Casimir bounds for Fe₁₂ as a 12-site fragment of the face-centred cubic lattice

All 12 sites are Fe³⁺ (s = 5/2). H = Σ J Sᵢ·Sⱼ over 20 bonds (model values, cm⁻¹):
J = 50 on 1–3, 1–6, 2–3, 2–6
J = 40 on 3–7, 6–10, 7–11, 7–12, 10–11, 10–12
J = 20 on 3–4, 3–5, 3–6, 4–7, 5–7, 6–8, 6–9, 7–10, 8–10, 9–10
Bound E₀, the lowest of its 2.2×10⁹ energies, by splitting H into solvable pieces.

Bounds are rounded outwards (lower ones down, upper ones up). Gaps, the slack and its shares come from the printed numbers.

If H is a sum of pieces, E₀ is at least the sum of their lowest eigenvalues. S(A) sums the spins on the sites A, so S(A)² = Σ s(s+1) + 2Σ Sᵢ·Sⱼ. Two such spins of sizes a and b, coupled to c (written a ⊗ b → c), have S(A)·S(B) = [c(c+1) − a(a+1) − b(b+1)]/2. Images are under the 32 symmetries generated by (1 2), (8 9), (11 12), (4 5) and (3 6)(4 8)(5 9)(7 10).

Minimizing each bond, E₀ ≥ −4×50×(5/2)×(5/2 + 1) − 10×20×(5/2)×(5/2 + 1) − 6×40×(5/2)×(5/2 + 1) = −5600. That would need S₃·S(1,2,4,5,6,7) = −6×8.75 = −52.5, below its minimum −40.

A star is a site with some of its neighbours. A linear program shares the couplings among stars:
  10 S₃·S(1,2,4,5,6) ≥ −10×(5/2)×(25/2 + 1) = −337.5; likewise S₆·S(1,2,3,8,9)
  10 S₃·S(1,2,4,5,7) ≥ −10×(5/2)×(25/2 + 1) = −337.5; likewise S₆·S(1,2,8,9,10)
  5 S₇·S(4,5,10,11,12) ≥ −5×(5/2)×(25/2 + 1) = −168.75; likewise S₁₀·S(7,8,9,11,12)
  15 S₇·S(3,4,11,12) ≥ −15×(5/2)×(10 + 1) = −412.5; likewise S₇·S(3,5,11,12), S₁₀·S(6,8,11,12) and S₁₀·S(6,9,11,12)
  5 S₇·S(10,11,12) ≥ −5×(5/2)×(15/2 + 1) = −106.25; likewise S₁₀·S(7,11,12)
  30 S₃·S(1,2) ≥ −30×(5/2)×(5 + 1) = −450; likewise S₆·S(1,2)
Pairs in several pieces get their full J: 30 + 2×10 = 50 on 1–3; 2×10 = 20 on 3–4, 3–6; 2×15 + 10 = 40 on 3–7; 15 + 5 = 20 on 4–7; 4×5 = 20 on 7–10; 2×15 + 2×5 = 40 on 7–11 (and pairs equivalent by symmetry). So E₀ ≥ −2×337.5 − 2×337.5 − 2×168.75 − 4×412.5 − 2×106.25 − 2×450 = −4450. No weights do better: ⟨Sᵢ·Sⱼ⟩ = −7.5 on 1–3, 1–6, 2–3, 2–6, 7–11, 7–12, 10–11, 10–12; −6.25 on 3–4, 3–5, 3–6, 3–7, 4–7, 5–7, 6–8, 6–9, 6–10, 7–10, 8–10, 9–10 obeys all such inequalities at this energy. But it makes S(1,3,6)² = 26.25 + 2×(−2×7.5 − 6.25) = −16.25, below its minimum 0.75.

Adding triangles:
  40 S₁·S(3,6) ≥ −40×(5/2)×(5 + 1) = −600; likewise S₂·S(3,6)
  5 S(1,3,6)² ≥ 5×(1/2)×(3/2) = 3.75; likewise S(2,3,6)²
  10 S(3,4,7)² ≥ 10×(1/2)×(3/2) = 7.5; likewise S(3,5,7)², S(6,8,10)² and S(6,9,10)²
  30 S₇·S(11,12) ≥ −30×(5/2)×(5 + 1) = −450; likewise S₁₀·S(11,12)
  5 S(7,10,11)² ≥ 5×(1/2)×(3/2) = 3.75; likewise S(7,10,12)²
Pairs in several pieces get their full J: 40 + 10 = 50 on 1–3; 2×10 = 20 on 3–6, 7–10; 2×20 = 40 on 3–7; 30 + 10 = 40 on 7–11 (and pairs equivalent by symmetry). Subtract the squares' s(s+1) terms, 180×8.75 = 1575. So E₀ ≥ −2×600 + 2×3.75 + 4×7.5 − 2×450 + 2×3.75 − 1575 = −3630. Bicliques such as S(1,2)·S(3,6) gain nothing.

S(A)², S(B)² and S(A)·S(B) commute, so mixed pieces are solvable too, bonded or not:
  20 S(3,7)·S(4,5) + 20 S(3,7)² is least at 3 ⊗ 5 → 2: 20×(−18) + 20×12 = −120 [2 images]
  50 S₁·S(3,6) + 5 S(3,6)² is least at 5/2 ⊗ 5 → 5/2: 50×(−15) + 5×30 = −600 [2 images]
  40 S₁₁·S(7,10) + 5 S(7,10)² is least at 5/2 ⊗ 5 → 5/2: 40×(−15) + 5×30 = −450 [2 images]
Pairs in several pieces get their full J: 2×10 = 20 on 3–6, 7–10 (and pairs equivalent by symmetry). Subtract the squares' s(s+1) terms, 120×8.75 = 1050. So E₀ ≥ −2×120 − 2×600 − 2×450 − 1050 = −3390.

Any state's mean energy bounds E₀ from above. A collinear state with 3, 6, 7, 10 down frustrates 3–6, 3–7, 6–10, 7–10 and gives −4×312.5 − 4×250 − 8×125 + 2×125 + 2×250 = −2500. In a coupled state Sᵢ acts as gᵢS(A) (projection theorem), with g = 1 at first. Joining A to B adds the energy K times the product S(A)·S(B), where K = Σ J gᵢgⱼ over the bonds between them:
  Align S(1,2) to 5: g = 1/2.
  Align S(4,5) to 5: g = 1/2.
  Align S(8,9,11,12) to 10: g = 1/4.
  S(8,9,11,12) with S₁₀, 10 ⊗ 5/2 → 15/2: product (63.75 − 110 − 8.75)/2 = −27.5, K = 2×20×(1/4) + 2×40×(1/4) = 30, energy −825; g scales by (110 − 27.5)/63.75 = 22/17 and −5/17.
  S(4,5) with S(8…12), 5 ⊗ 15/2 → 25/2: product (168.75 − 30 − 63.75)/2 = 37.5, K = 0, energy 0; g scales by (30 + 37.5)/168.75 = 2/5 and 3/5.
  S(1,2) with S₃, 5 ⊗ 5/2 → 5/2: product (8.75 − 30 − 8.75)/2 = −15, K = 2×50×(1/2) = 50, energy −750; g scales by (30 − 15)/8.75 = 12/7 and −5/7.
  S(1,2,3) with S₆, 5/2 ⊗ 5/2 → 0: product (0 − 8.75 − 8.75)/2 = −8.75, K = 2×50×(6/7) + 20×(−5/7) = 500/7, energy −625.
  S(4,5,8…12) with S₇, 25/2 ⊗ 5/2 → 10: product (110 − 168.75 − 8.75)/2 = −33.75, K = 2×20×(1/5) + 20×(−3/17) + 2×40×(33/170) = 20, energy −675.
So E₀ ≤ −825 − 750 − 625 − 675 = −2875, with S = 10 carried by S(4,5,7…12).

method | certified E₀ | relative gap to −3114.6
20 bonds | ≥ −5600.0 | 80%
+ 236 stars | ≥ −4450.0 | 43%
+ 8 triangles | ≥ −3630.0 | 17%
+ 5 bicliques | ≥ −3630.0 | 17%
6 pieces as above | ≥ −3390.0 | 8.8%
best mixed pieces found on pairs, ≤ 6 connected sites, stars or bicliques (0.3 s) | ≥ −3316.2 | 6.5%
SDP, ⟨O†O⟩ ≥ 0 for O linear in the spins (19 moments, <0.1 s) | ≥ −3850.1 | 24%
SDP, O quadratic (364 moments, 0.2 s) | ≥ −3153.1 | 1.2%
collinear | ≤ −2500.0 | 20%
coupled | ≤ −2875.0 | 7.7%
matrix-product state (80 multiplets kept, S = 10, 5 s) | ≤ −3114.6 | 0

Uncertified ⟨Sᵢ·Sⱼ⟩, averaged over images, in the matrix-product state (coupled state in brackets): −7.16 (−7.50) on 1–3, −3.34 (0.00) on 3–4, 6.02 (6.25) on 3–6, −2.77 (0.00) on 3–7, −3.71 (−6.81) on 4–7, 5.93 (5.96) on 7–10, −7.10 (−6.71) on 7–11. The last split's slack, −3114.6 + 3390 = 275.4, divides among its pieces by how far their means in that state (from unrounded correlations) exceed their minima:
piece | mean | minimum | share with images
20 S(3,7)·S(4,5) + 20 S(3,7)² | −42.6 | −120 | 56%
50 S₁·S(3,6) + 5 S(3,6)² | −568.3 | −600 | 23%
40 S₁₁·S(7,10) + 5 S(7,10)² | −421.4 | −450 | 21%